Critical couplings of the tail 1/r⁴ + 1/r¹² outside a hard core in two dimensions, from Birman–Schwinger traces

In the continuum in two dimensions, H = −∇² − g v(r) (ħ = 1, mass ½), with v(r) = 1/r⁴ + 1/r¹² outside a hard core at r = 1, where the wavefunction vanishes. Bound states with |m| = 1 appear at couplings g₁ < g₂ < …. Bound the first two from the sums Tₙ = Σⱼ gⱼ⁻ⁿ, then repeat for |m| = 2 and for |m| = 3.

Bounds are rounded outwards (lower ones down, upper ones up). Percentages come from the printed numbers.

At zero energy the decaying radial function is f/r, with f″ − f′/r = −g v f and f(∞) = 1. It fits the core when the Jost function D(g) = f(1) vanishes. In f = Σ(−g)ⁿfₙ, with f₀ = 1, the step from v fₙ to fₙ₊₁ turns r^(−p) into r^(2−p)/((p − 2)p). With D = Σ(−g)ⁿdₙ:

v f₀ = 1/r⁴ + 1/r¹²
f₁ = 1/(8r²) + 1/(120r¹⁰)
d₁ = 1/8 + 1/120 = 2/15 ≈ 0.1333333
v f₁ = 1/(8r⁶) + 2/(15r¹⁴) + 1/(120r²²)
f₂ = 1/(192r⁴) + 1/(1260r¹²) + 1/(52800r²⁰)
d₂ = 1/192 + 1/1260 + 1/52800 = 1669/277200 ≈ 0.006020924
d₃ ≈ 0.0001368602, d₄ ≈ 1.872984×10⁻⁶, d₅ ≈ 1.712215×10⁻⁸, d₆ ≈ 1.119416×10⁻¹⁰

Decimals are shown rounded, and later steps use unrounded values. D is the determinant Π(1 − g/gⱼ) of a positive kernel, so T₁ = d₁, T₂ = d₁T₁ − 2d₂, and so on by Newton's identities:

T₂ = 4/225 − 1669/138600 = 53/9240 ≈ 0.005735931
T₃ = 53/69300 − 1669/2079000 + 11217407/27320832000 ≈ 0.0003725817
T₄ ≈ 0.00004967756 − 0.00003453560 + 0.00001824803 − 7.491938×10⁻⁶ ≈ 0.00002589805
T₅ ≈ 1.830688×10⁻⁶, T₆ ≈ 1.300212×10⁻⁷

Positivity means Tₙ^(−1/n) < g₁ < Tₙ₋₁/Tₙ. By Bonferroni's inequalities, the first zero of D cut off at order n is a lower bound for odd n and an upper one for even n. A validated node count gives 14.05167 < g₁ < 14.05168, and brackets give each printed bound's relative error, from the middle of that interval.

n | Tₙ^(−1/n) | Tₙ₋₁/Tₙ | zero at order n
1 | 7.5 (47%) | none | 7.5 (47%)
2 | 13.20 (6.1%) | 23.3 (66%) | none
3 | 13.89 (1.2%) | 15.4 (9.6%) | 12.6 (10%)
4 | 14.017 (0.25%) | 14.39 (2.4%) | 14.42 (2.6%)
5 | 14.0435 (0.058%) | 14.147 (0.68%) | 14.022 (0.21%)
6 | 14.0496 (0.015%) | 14.080 (0.20%) | 14.0538 (0.015%)

Four traces also define a 2×2 Ritz problem, (T₁ − gT₂)(T₃ − gT₄) = (T₂ − gT₃)², or g² − 135.2166g + 1723.809 = 0. Its roots G₁ ≈ 14.2503 and G₂ ≈ 120.97 give g₁ ≤ 14.26, 1.6 times closer than T₃/T₄, and g₂ ≤ 121.0. Taking G₂⁻⁴ ≈ 4.67×10⁻⁹ out of T₄ raises that trace's bound from 14.01790 to g₁ ≥ 14.01854, which removes 1.9% of its error. Taking G₁⁻² ≈ 0.0049244 out of T₂ gives g₂ ≥ 35.1, which is 23% below the node count's g₂ ≈ 45.481.

For |m| = 2, the divisor is (p − 2)(p + 2):
v f₀ = 1/r⁴ + 1/r¹²
f₁ = 1/(12r²) + 1/(140r¹⁰)
d₁ = 1/12 + 1/140 = 19/210 ≈ 0.09047619
v f₁ = 1/(12r⁶) + 19/(210r¹⁴) + 1/(140r²²)
f₂ = 1/(384r⁴) + 19/(40320r¹²) + 1/(67200r²⁰)
d₂ = 1/384 + 19/40320 + 1/67200 = 89/28800 ≈ 0.003090278
v f₂ = 1/(384r⁸) + 31/(10080r¹⁶) + 7/(14400r²⁴) + 1/(67200r³²)
f₃ = 1/(23040r⁶) + 31/(2540160r¹⁴) + 7/(8236800r²²) + 1/(68544000r³⁰)
d₃ = 1/23040 + 31/2540160 + 7/8236800 + 1/68544000 ≈ 0.00005647117
d₄ ≈ 6.460673×10⁻⁷
T₂ = 361/44100 − 89/14400 = 283/141120 ≈ 0.002005385
T₃ = 5377/29635200 − 1691/6048000 + 17435837/102918816000 = 102671/1440863424 ≈ 0.00007125658
T₄ ≈ 6.447024×10⁻⁶ − 6.197198×10⁻⁶ + 5.109296×10⁻⁶ − 2.584269×10⁻⁶ ≈ 2.774853×10⁻⁶
Then g² − 222.0289g + 4978.872 = 0, so 24.50 ≤ g₁ ≤ 25.31 and, from T₂, 47.4 ≤ g₂ ≤ 197.

For |m| = 3, the divisor is (p − 2)(p + 4):
v f₀ = 1/r⁴ + 1/r¹²
f₁ = 1/(16r²) + 1/(160r¹⁰)
d₁ = 1/16 + 1/160 = 11/160 = 0.06875
v f₁ = 1/(16r⁶) + 11/(160r¹⁴) + 1/(160r²²)
f₂ = 1/(640r⁴) + 11/(34560r¹²) + 1/(83200r²⁰)
d₂ = 1/640 + 11/34560 + 1/83200 = 1063/561600 ≈ 0.001892806
v f₂ = 1/(640r⁸) + 13/(6912r¹⁶) + 371/(1123200r²⁴) + 1/(83200r³²)
f₃ = 1/(46080r⁶) + 13/(1935360r¹⁴) + 53/(98841600r²²) + 1/(89856000r³⁰)
d₃ = 1/46080 + 13/1935360 + 53/98841600 + 1/89856000 = 5567/192192000 ≈ 0.00002896583
d₄ ≈ 2.850269×10⁻⁷
T₂ = 121/25600 − 1063/280800 = 1691/1797120 ≈ 0.0009409500
T₃ = 18601/287539200 − 11693/89856000 + 5567/64064000 = 158359/7380172800 ≈ 0.00002145736
T₄ ≈ 1.4751933×10⁻⁶ − 1.7810360×10⁻⁶ + 1.9914005×10⁻⁶ − 1.1401077×10⁻⁶ ≈ 5.454501×10⁻⁷
Then g² − 327.6863g + 11165.70 = 0, so 36.79 ≤ g₁ ≤ 38.7 and, from T₃, 62.4 ≤ g₂ ≤ 290.

In these two cases node counts give g₁ ≈ 24.640 and 37.145, and g₂ ≈ 64.791 and 86.395, so g₂/g₁ goes from 3.24 to 2.63 and 2.33. Bargmann's 1/T₁ now falls short of g₁ by 55% and 61%, and T₂^(−1/2) by 9.4% and 12%. These intervals don't order the second |m| = 1 level and the first |m| = 3 level, which the node count puts at g ≈ 45.481 and 37.145.